Bounds on ground-state correlations in the t–J model on the sawtooth chain at n = 5/6

Spin-½ electrons move on an infinite one-dimensional lattice with sites A and B in each cell, and the operators c are projected so that no site is doubly occupied. Each cell's bonds, with the far end's cell offset in brackets, are of two types:
  α (base): A–A(1), with t = −1, J = 0.2
  β (teeth): A–B, B–A(1), with t = −0.7, J = 0.1
Coordination numbers are 4 for A, and 2 for B.

  H = Σ_bonds [−t T_ij + J(S_i·S_j − (1/4) n_i n_j)],

with T_ij = Σ_σ (c†_iσ c_jσ + h.c.), n_i = n_i↑ + n_i↓ and S_i the spin at i. There are n = 5/6 electrons per site, or 5/3 per cell, and e is the ground-state energy per site. What can be proved about ⟨n(A0) n(B0)⟩ and ⟨S(A0)·S(A1)⟩ and about other local means, in any ground state averaged over the translations and point symmetries of H? Sites are named by position, so B1 is site B of cell 1.

Bounds and proved ranges are rounded outwards (lower ends down, upper ends up). Percentages and ratios come from the printed numbers.

Averaging also over spin rotations changes none of the means bounded here. The state's expectation values (moments) have the given density, and obey four more kinds of constraint. Minimizing and maximizing a mean over all symmetric moments that do so is a semidefinite program, whose dual certifies the range.

Positivity: ⟨O†O⟩ ≥ 0 for every O on one bond, and for all linear combinations of the following. Operators are taken from windows: those of radius 0 to 4, counted in bonds, around the site A0 hold 1, 5, 9, 13 and 17 sites. The largest supplies c_i. That of radius 1 supplies S_i; n_i; c†_i c_j; c_i c_j; ñ_i c_j; S_i c_j; S_i S_j; S_i c_l; ñ_i c_l. Here a pair i, j is a bond; l is two bonds from i; ñ_i = n_i − 2/3. Adjoints and all spin components are included. Positivity is also imposed for all O on the sites A0 B0 A1 B1 A2. These involve 499 moments and give e ≥ −0.4733.

Energy: a ground state lies below every trial state. Uncorrelated sites, filled at random, have energy −5/144. A Fermi sea with one fixed spin direction on each site (a net spin of 0.42 per site) gives e ≤ −0.4003. Matrix-product states of bond dimension 16, 40 and 100 give e ≤ −0.4340, −0.4347 and −0.4357. So the moments' energy is held below −0.4357.

Stationarity: ⟨[H, O]⟩ = 0 for every number-conserving O. A search among O of low degree gave eight independent equations with no new moments, raising the bound to −0.4728. An example follows. We write S_ij = ½ c†_i σ c_j + h.c. (σ being the Pauli matrices).
O = Σ_σ c†_iσ c_jσ − h.c., with i = B1, j = A1, gives after merging equivalent terms
  1.4⟨n(A1)⟩ − 1.4⟨n(B1)⟩ − ⟨T(A1,B1)⟩ + 0.7⟨T(A1,A2)⟩ − ⟨T(A0,B1)⟩ − 0.7⟨T(B0,B1)⟩ + 0.525⟨n(A1) T(B1,A2)⟩ − 0.35⟨n(B1) T(A1,A2)⟩ − 2.1⟨S(A1)·S(B1,A2)⟩ + 1.4⟨S(B1)·S(A1,A2)⟩ + 0.05⟨n(A0) T(A1,B1)⟩ + 0.5⟨n(A1) T(A0,B1)⟩ − 0.2⟨S(A0)·S(A1,B1)⟩ − 2⟨S(A1)·S(A0,B1)⟩ + 0.025⟨n(B0) T(A1,B1)⟩ + 0.35⟨n(A1) T(B0,B1)⟩ − 0.1⟨S(B0)·S(A1,B1)⟩ − 1.4⟨S(A1)·S(B0,B1)⟩ = 0.
Without stationarity, the moments found at the lowest and highest ⟨n(A0) n(B0)⟩ make it 0.06 and 0.03.

Stability: the state is a ground state of H − μN for some chemical potential μ, so ⟨O†[H − μN, O]⟩ ≥ 0. This is imposed for linear combinations of one-site operators from the window of radius 1. Since μ is unknown, they have to conserve N. For Hermitian O it is the sum rule ⟨[O, [H, O]]⟩ ≥ 0:
  O = n(A0) gives −1.4⟨T(A0,B0)⟩ − 2⟨T(A0,A1)⟩ ≥ 0;
  O = Sᶻ(A0) gives −0.35⟨T(A0,B0)⟩ − (2/15)⟨S(A0)·S(B0)⟩ − 0.5⟨T(A0,A1)⟩ − (4/15)⟨S(A0)·S(A1)⟩ ≥ 0.

The table has the proved ranges as constraints are added, and then as some are weakened again.
constraints | ⟨n(A0) n(B0)⟩ | ⟨S(A0)·S(A1)⟩ | seconds
single bonds and energy | 0.6666 to 0.7547 | −0.625 to 0.181 | <0.1
positivity and energy | 0.6666 to 0.6887 | −0.285 to 0.096 | 3
+ stationarity | 0.6666 to 0.6884 | −0.278 to 0.092 | 3
+ stability | 0.6666 to 0.6884 | −0.278 to 0.092 | 3
all four, with the mean-field ceiling −0.4003 | 0.6666 to 0.7051 | −0.322 to 0.137 | 3
no energy ceiling | 0.6666 to 0.8334 | −0.480 to 0.227 | 2
no energy ceiling and no stability | 0.6666 to 0.8334 | −0.480 to 0.247 | 2
For ⟨n(A0) n(B0)⟩, stationarity narrows the range by 1.4%. With no ceiling it is 7.7 times as wide. For ⟨S(A0)·S(A1)⟩, stationarity narrows the range by 2.9%. With no ceiling it is 1.9 times as wide.

With all constraints, the proved ranges are these, beside uncertified values.
mean | bonds apart | proved range | best trial state | mean field
⟨n(A0)⟩ | 0 | 0.707 to 0.782 | 0.751 | 0.747
⟨n(B0)⟩ | 0 | 0.885 to 0.959 | 0.915 | 0.920
⟨T(A0,A1)⟩ | 1 | −0.557 to −0.344 | −0.410 | −0.422
⟨T(A0,B0)⟩ | 1 | −0.301 to −0.148 | −0.267 | −0.271
⟨T(A0,B1)⟩ | 2 | −0.212 to 0.227 | 0.024 | −0.177
⟨T(A0,A2)⟩ | 2 | −0.323 to 0.360 | 0.113 | −0.219
⟨S(A0)·S(A1)⟩ | 1 | −0.278 to 0.092 | −0.155 | 0.128
⟨S(A0)·S(B0)⟩ | 1 | −0.191 to 0.144 | 0.012 | 0.167
⟨S(A0)·S(B1)⟩ | 2 | −0.419 to 0.162 | −0.121 | 0.170
⟨S(A0)·S(A2)⟩ | 2 | −0.363 to 0.129 | −0.070 | 0.136
⟨S(B0)·S(B1)⟩ | 2 | −0.652 to 0.227 | −0.139 | 0.211
⟨n(A0) n(B0)⟩ | 1 | 0.6666 to 0.6884 | 0.6686 | 0.6686
⟨n(A0) n(A1)⟩ | 1 | 0.423 to 0.566 | 0.521 | 0.513
⟨n(A0) n(A2)⟩ | 2 | 0.433 to 0.617 | 0.552 | 0.545
⟨n(B0) n(B1)⟩ | 2 | 0.771 to 0.918 | 0.832 | 0.842
⟨n(A0) n(B1)⟩ | 2 | 0.666 to 0.708 | 0.679 | 0.679

The sign of the spin correlation is left open for ⟨S(A0)·S(A1)⟩, ⟨S(A0)·S(B0)⟩, ⟨S(A0)·S(B1)⟩, ⟨S(A0)·S(A2)⟩ and ⟨S(B0)·S(B1)⟩. The ranges prove, for instance, ⟨n(B0)⟩ > ⟨n(A0)⟩, ⟨n(A0) n(B0)⟩ > ⟨n(A0) n(A1)⟩, ⟨n(B0) n(B1)⟩ > ⟨n(A0) n(A2)⟩ and ⟨n(B0) n(B1)⟩ > ⟨n(A0) n(B1)⟩. They exclude the mean-field value of ⟨S(A0)·S(A1)⟩, ⟨S(A0)·S(B0)⟩, ⟨S(A0)·S(B1)⟩ and ⟨S(A0)·S(A2)⟩. The energy itself is known to 9.3% of the 0.4010 gained over the uncorrelated sites: −0.4728 ≤ e ≤ −0.4357.